Counting the levels of a Coulomb potential with core polarization

In the continuum in three dimensions, H = −½∇² + V(r) in atomic units, with V(r) = −1/r − 0.5/(r² + 4)². For E = −0.005, −0.009 and −0.02, limit the number N(ℓ) of levels below E with angular momentum ℓ, and the total Σ(2ℓ + 1)N(ℓ).

Limits and their constants are rounded outwards to the digits shown (lower ones down, upper ones up), before being turned into whole counts. The tables' limits and the percentages come from the printed numbers.

In t = ln r, N(ℓ) counts the levels of −d²/dt² − q below −λ², where λ = ℓ + ½ and q = r²(E − V)/0.5. At E = −0.005, q = 2r − 0.01r² + r²/(4 + r²)², which peaks at r ≈ 100 and vanishes at 200. As q ≤ 100.01 ≤ 10.5², only ℓ ≤ 9 can count (Hardy). Each nodal interval needs its own share of ∫q₊^p dt, where q₊ = max(q, 0) (Bargmann for p = 1, otherwise Glaser–Martin–Grosse–Thirring):
∫q₊ dt ≈ 200.12, times 1/2, gives N ≤ 100.1/λ
∫q₊² dt ≈ 13335, times 3/16, gives N ≤ 2501/λ³
∫q₊⁴ dt ≈ 9.1430×10⁷, times 945/8192, gives N ≤ 10550000/λ⁷
∫√q₊ dt ≈ 31.451, times 2/π, gives N ≤ 20.03, as V is monotonic (Calogero–Cohn)
Solvable wells in t, with y ∝ r^b, give both limits. Morse's c + A(2y − y²) has ⌈(√A − √(λ² − c))/|b| − ½⌉ levels. A negative count means none. Interval arithmetic proves:
(a) Aimed at ℓ = 0, y = r/100 allows q ≥ 100(2y − y²), so N ≥ ⌈9.500 − λ⌉.
(b) Aimed at ℓ = 0, y = r/100 allows q ≤ 0.07 + 100(2y − y²), so N ≤ ⌈9.500 − √(λ² − 0.07)⌉.
The table has the three integral limits that depend on λ, which are to be rounded down, and the lettered ones, which are to be rounded up. Then come the range that all the limits prove, Calogero and Cohn's included, and the true N from a validated node count.
ℓ | p=1 | p=2 | p=4 | (a) | (b) | proved | N
0 | 200.2 | 20100 | 1360000000 | 9.00 | 9.08 | 9–10 | 10
1 | 66.8 | 742 | 618000 | 8.00 | 8.03 | 8–9 | 9
2 | 40.1 | 161 | 17300 | 7.00 | 7.02 | 7–8 | 8
3 | 28.6 | 58.4 | 1640 | 6.00 | 6.02 | 6–7 | 7
4 | 22.3 | 27.5 | 283 | 5.00 | 5.01 | 5–6 | 6
5 | 18.2 | 15.1 | 69.3 | 4.00 | 4.01 | 4–5 | 5
6 | 15.4 | 9.11 | 21.6 | 3.00 | 3.01 | 3–4 | 4
7 | 13.4 | 5.93 | 7.91 | 2.00 | 2.01 | 2–3 | 3
8 | 11.8 | 4.08 | 3.30 | 1.00 | 1.01 | 1–2 | 2
9 | 10.6 | 2.92 | 1.52 | 0.00 | 0.01 | 0–1 | 1
The total, 385, is bracketed by 9 + 24 + 35 + 42 + 45 + 44 + 39 + 30 + 17 = 285 and 10 + 27 + 40 + 49 + 54 + 55 + 52 + 45 + 34 + 19 = 385. For ℓ ≤ 9, Bargmann alone allows 1957, and all the integrals 927. Numerically, as λ rises from ½, N drops at λ ≈ 0.51216, 1.51246, 2.50452, 3.50124, 4.50038, 5.50014, 6.50006, 7.50003, 8.50001 and 9.50001. These have Σλ ≈ 50.03101 and Σλ³ ≈ 2487.778, which are 50% and 99% of their Lieb–Thirring limits, 100.1 and 2501.

At E = −0.009, q = 2r − 0.018r² + r²/(4 + r²)², which peaks at r ≈ 56 and vanishes at 111. As q ≤ 55.56 ≤ 7.5², only ℓ ≤ 6 can count. The integrals are about 111.24, 4116.6, 8710200 and 23.451, so N ≤ 55.62/λ, 771.9/λ³, 1005000/λ⁷ and 14.93.
(a) Aimed at ℓ = 4, y = r/56 allows q ≥ −1.82 + 57(2y − y²), so N ≥ ⌈7.049 − √(λ² + 1.82)⌉.
(b) Aimed at ℓ = 0, y = r/51 allows q ≥ 51(2y − y²), so N ≥ ⌈6.641 − λ⌉.
(c) Aimed at ℓ = 4, y = r/56 allows q ≤ 0.7 + 55(2y − y²), so N ≤ ⌈6.917 − √(λ² − 0.7)⌉ for λ² > 0.7.
(d) Aimed at ℓ = 0, y = r/60 allows q ≤ 0.01 + 61(2y − y²), so N ≤ ⌈7.311 − √(λ² − 0.01)⌉.
ℓ | p=1 | p=2 | p=4 | (a) | (b) | (c) | (d) | proved | N
0 | 111.3 | 6180 | 129000000 | 5.61 | 6.14 | none | 6.83 | 7 | 7
1 | 37.1 | 229 | 58900 | 5.03 | 5.14 | 5.68 | 5.82 | 6 | 6
2 | 22.3 | 49.5 | 1650 | 4.20 | 4.14 | 4.57 | 4.82 | 5 | 5
3 | 15.9 | 18.1 | 157 | 3.29 | 3.14 | 3.52 | 3.82 | 4 | 4
4 | 12.4 | 8.48 | 26.9 | 2.35 | 2.14 | 2.50 | 2.82 | 3 | 3
5 | 10.2 | 4.64 | 6.61 | 1.38 | 1.14 | 1.49 | 1.82 | 2 | 2
6 | 8.56 | 2.82 | 2.06 | 0.41 | 0.14 | 0.48 | 0.82 | 1 | 1
The total is exactly 7 + 18 + 25 + 28 + 27 + 22 + 13 = 140.

At E = −0.02, q = 2r − 0.04r² + r²/(4 + r²)², which peaks at r ≈ 25 and vanishes at 50.0. As q ≤ 25.01 ≤ 5.5², only ℓ ≤ 4 can count. The integrals are about 50.125, 834.61, 357430 and 15.743, so N ≤ 25.07/λ, 156.5/λ³, 41240/λ⁷ and 10.03.
(a) Aimed at ℓ = 0, y = r/25 allows q ≥ 25(2y − y²), so N ≥ ⌈4.500 − λ⌉.
(b) Aimed at ℓ = 0, y = r/25 allows q ≤ 0.07 + 25(2y − y²), so N ≤ ⌈4.500 − √(λ² − 0.07)⌉.
ℓ | p=1 | p=2 | p=4 | (a) | (b) | proved | N
0 | 50.2 | 1260 | 5280000 | 4.00 | 4.08 | 4–5 | 5
1 | 16.8 | 46.4 | 2420 | 3.00 | 3.03 | 3–4 | 4
2 | 10.1 | 10.1 | 67.6 | 2.00 | 2.02 | 2–3 | 3
3 | 7.17 | 3.66 | 6.41 | 1.00 | 1.02 | 1–2 | 2
4 | 5.58 | 1.72 | 1.11 | 0.00 | 0.01 | 0–1 | 1
The total, 55, is bracketed by 4 + 9 + 10 + 7 = 30 and 5 + 12 + 15 + 14 + 9 = 55.